Free energy of the hard-core lattice gas on the triangular lattice

The infinite triangular lattice has a site at each integer (x,y). Bonds join sites that differ by (1,0), (0,1) or (1,−1). Each site holds n = 0 or 1 particles. The Boltzmann weight has a factor (1 − nᵢnⱼ) for each bond and (1/2)^nᵢ for each site. Z sums these weights on a box of N sites with free boundaries. Bound p = lim (ln Z)/N, which is −βf per site.

Bounds are rounded outwards (lower ones down, upper ones up). Gaps and percentages come from the printed numbers.

Label sublattices by x − y mod 3, and give the states 0, 1 independent probabilities (1, 0) on sublattice 0 and sublattice 1; (2/3, 1/3) on sublattice 2, which breaks no exclusion. By Gibbs–Bogoliubov, p is at least any state's entropy plus its mean log weight, here 0.2122 + (1/9) ln(1/2), so p ≥ 0.1351.

Order the sites by y, then x, and write the weight as a product of one factor W per site, which depends on that site and on a few earlier ones, its shield. Summing over the last site turns its W into a number R(shield), and so on backwards, so each site multiplies Z by between min R and max R. Moving a positive factor from some sites in one W to their translates in another leaves p unchanged, and can make R more even. Site 0 is the origin, and its shield is the first k of 1, 2, … = (−1,0), (1,−1), (0,−1), (2,−1), (3,−1), (−2,0), (4,−1), (−3,0), (5,−1), (−4,0), (6,−1), (−5,0), (7,−1), (−6,0). States that break an exclusion within the shield cannot occur, and are left out.

With nothing moved, only the sites that interact with site 0 matter.
With the exclusion already obeyed on 1–3 and 2–3, W = (1 − n₀n₁)(1 − n₀n₂)(1 − n₀n₃) · (1/2)^n₀, so R(000) = 1 + 1/2 = 3/2, and otherwise R = 1.
Hence 1 ≤ e^p ≤ 3/2, and 0.000 ≤ p ≤ 0.406.

At k = 3, move factors from 1 to 0; 2 to 0 and 3 to 0.
With the exclusion already obeyed on 1–3 and 2–3, W = (1 − n₀n₁)(1 − n₀n₂)(1 − n₀n₃) · (1/2)^n₀ · (7/8)^(2n₀ − n₁ − n₂) · (7/9)^(n₀ − n₃), so R(000) = 1 + 0.298 = 1.298, R(001) = 1.286, R(010) = R(100) = 1.143, R(110) = 1.306.
Hence, rounding outwards, 1.142 ≤ e^p ≤ 1.307, and 0.132 ≤ p ≤ 0.268.

At k = 4, move factors from 1 to 0; 2 to 0; 4 to 0; 3 to 0 and 1,2 to 0,4.
With the exclusion already obeyed on 1–3, 2–3 and 2–4, W = (1 − n₀n₁)(1 − n₀n₂)(1 − n₀n₃) · (1/2)^n₀ · (25/32)^(2n₀ − n₁ − n₃) · (4/5)^(n₀ − n₀n₄ + n₁n₂ − n₂) · (41/40)^(n₀ − n₄), so R(0000) = 1 + 0.250 = 1.250, R(0001) = 0.976 + 0.305 = 1.281, R(0010) = R(1000) = R(1100) = 1.280, R(0011) = R(1001) = 1.249, R(0100) = 1.250.
Hence, rounding outwards, 1.248 ≤ e^p ≤ 1.281, and 0.221 ≤ p ≤ 0.248.

Next, arbitrary moved factors are optimized for each side separately, the lower one by a local search. The upper bound is then the Markov entropy decomposition, which replaces the entropy per site by that of a site given its shield. Gaps are relative to Δ ≈ 0.231, the midpoint of the best bounds.
k | shield states | p ≥ | p ≤ | gap/Δ | time
3 | 5 | 0.226 | 0.261 | 15% | 0.1 s
4 | 8 | 0.2261 | 0.2329 | 2.9% | 0.09 s
5 | 13 | 0.2261 | 0.2329 | 2.9% | 0.1 s
6 | 21 | 0.2306 | 0.2318 | 0.52% | 0.1 s
8 | 55 | 0.23085 | 0.23100 | 0.065% | 0.1 s
10 | 144 | 0.230942 | 0.230961 | 0.0082% | 0.2 s
12 | 377 | 0.2309508 | 0.2309544 | 0.0016% | 0.3 s
14 | 987 | 0.23095118 | 0.23095182 | 0.00028% | 0.9 s

Adding (−2,0) at k = 6 divides the gap by 5.7, while adding (3,−1) at k = 5 doesn't change it to the digits shown. The Bethe approximation, 0.2393, lies 3.6% of Δ above the best upper bound. At k = 12, the upper bound is 0.406 with nothing moved, 0.2602 with one-site factors, 0.231070 with pairs and 0.2309544 with triples, as with all factors.

The local distribution that attains the k = 14 upper bound has, uncertified, ⟨nᵢ⟩ = 0.132, against 0.111 in the product state. With the weight (1/2)^(nᵢ) changed to w^(nᵢ), the bounds on p are these.
w | product state ≥ | k = 12 ≥ | k = 12 ≤
1/5 | 0.060 | 0.12897942 | 0.12897951
1/3 | 0.095 | 0.18106540 | 0.18106607
2/5 | 0.112 | 0.2025646 | 0.2025661
1/2 | 0.135 | 0.2309508 | 0.2309544
3/5 | 0.156 | 0.2558156 | 0.2558226
2/3 | 0.170 | 0.270858 | 0.270870
4/5 | 0.195 | 0.298036 | 0.298056